9 to 44 fermions held together by gravity in two dimensions

N identical fermions move in the two-dimensional continuum at zero total momentum, with H = Σpᵢ²/2m + Σv(rᵢⱼ) over all pairs and v(r) = −1/r. Units are ħ = m = 1. They have four spin states. Bound the bottom E of the spectrum when these hold 3 + 3 + 2 + 1, 9 + 7 + 6 + 3 or 15 + 12 + 9 + 8 particles.

Bounds are rounded outwards (lower ones down, upper ones up), with each boson energy in the summary rounded up. Gaps come from the printed numbers.

Pairs. At zero total momentum H is the sum over pairs of ap² + v with a = 2/N (Hall–Post), so an even pair is above that operator's lowest even level, and an odd pair above its lowest odd one (0 if there is none). Even pairs outnumber odd ones by at most Σ(column − row) over the Young diagram whose columns are the spin populations.
Stars. H is also half the sum, over each choice of a central particle, of the others moving independently around it in ap² + v with a = 1/(N − 1) (Lévy-Leblond). They must fill its levels by Pauli's rule. Let Fₙ be the sum of the lowest n states; labels such as 1p count the levels within a partial wave. A spin state with n particles then contributes [(N − n)Fₙ + nFₙ₋₁]/2.
Upper bounds come from determinants of oscillator orbitals, the lowest being exp(−r²/2s), filled in the order x, y, xx, xy, …. With Q quanta, their internal kinetic energy is (Q + (N − 1))/2s, and their potential energy is a sum of Talmi integrals Iₖ, the means of v in the densities r²ᵏ exp(−r²/2s). As v is concave in r², any tangent α + λr² lies above it, and that solvable problem bounds E from the same side (envelope theory).

N = 3 + 3 + 2 + 1. At a = 2/9 the even and odd levels are −9/2 and −1/2. The diagram gives 3, so on average at least 16.5 of the 36 pairs are odd, and E ≥ 19.5 × (−9/2) + 16.5 × (−1/2) ≥ −96.0. At a = 1/8 the lowest states are at or above −8 (1s) and −8/9 (2s, 1p ×2), so E ≥ 6 F₃ + 6.5 F₂ + 5 F₁ = 6 × (−88/9) + 6.5 × (−80/9) + 5 × (−8) ≥ −156.5. The determinant has Q = 5 and ⟨H⟩ = 6.5/s + (35/2)I₀ + (29/2)I₁ + 4I₂. At s = 0.156, I₀, I₁, … ≈ −3.173, −1.587, −1.190, so ⟨H⟩ ≈ 41.7 − 83.3 and E ≤ −41.6. The tangent at r = 1.17 has α ≈ −1.282 and λ ≈ 0.3122, so E ≤ 36α + 13√(18λ) ≤ −15.3.

N = 9 + 7 + 6 + 3. At a = 2/25 the even and odd levels are −25/2 and −25/18. The diagram gives −47, so on average at least 173.5 of the 300 pairs are odd, and E ≥ 126.5 × (−25/2) + 173.5 × (−25/18) ≥ −1823. At a = 1/24 the lowest states are at or above −24 (1s), −8/3 (2s, 1p ×2) and −24/25 (3s, 2p ×2, 1d ×2), so E ≥ 8 F₉ + 4.5 F₈ + 9 F₇ + 13 F₆ + 3 F₅ + 11 F₃ + 1.5 F₂ = 8 × (−184/5) + 4.5 × (−896/25) + 9 × (−872/25) + 13 × (−848/25) + 3 × (−824/25) + 11 × (−88/3) + 1.5 × (−80/3) ≥ −1673. The determinant has Q = 38 and ⟨H⟩ ≈ 31/s − 214.31/√s. At s = 0.0837, ⟨H⟩ ≈ 370.4 − 740.8 and E ≤ −370. The tangent at r = 1.07 has α ≈ −1.402 and λ ≈ 0.4081, so E ≤ 300α + 62√(50λ) ≤ −140.

N = 15 + 12 + 9 + 8. At a = 1/22 the even and odd levels are −22 and −22/9. The diagram gives −181, so on average at least 563.5 of the 946 pairs are odd, and E ≥ 382.5 × (−22) + 563.5 × (−22/9) ≥ −9793. At a = 1/43 the lowest states are at or above −43 (1s), −43/9 (2s, 1p ×2), −43/25 (3s, 2p ×2, 1d ×2) and −43/49 (4s, 3p ×2, 2d ×2, 1f ×2), so E ≥ 14.5 F₁₅ + 7.5 F₁₄ + 16 F₁₂ + 6 F₁₁ + 17.5 F₉ + 22.5 F₈ + 4 F₇ = 14.5 × (−52331/735) + 7.5 × (−51686/735) + 16 × (−50396/735) + 6 × (−49751/735) + 17.5 × (−989/15) + 22.5 × (−4816/75) + 4 × (−4687/75) ≥ −5912. The determinant has Q = 99 and ⟨H⟩ ≈ 71/s − 599.5/√s. At s = 0.0561, ⟨H⟩ ≈ 1266 − 2531 and E ≤ −1265. The tangent at r = 0.993 has α ≈ −1.511 and λ ≈ 0.5106, so E ≤ 946α + 142√(88λ) ≤ −477.

Summary. The first bound puts every pair in the even level. The gap is between the best lower bound and the upper one, relative to the size of the lower bound.
N | no Pauli rule | parity | stars | upper bound | gap
3 + 3 + 2 + 1 | −162.0 | −96.0 | −156.5 | −41.6 | 57% (parity)
9 + 7 + 6 + 3 | −3750 | −1823 | −1673 | −370 | 78% (stars)
15 + 12 + 9 + 8 | −20812 | −9793 | −5912 | −1265 | 79% (stars)
Subtracting the energy of a Gaussian state of as many bosons proves that antisymmetry costs at least −96.0 + 127.2 = 31.2 for N = 9, −1673 + 2945 = 1272 for N = 25 and −5912 + 16345 = 10433 for N = 44.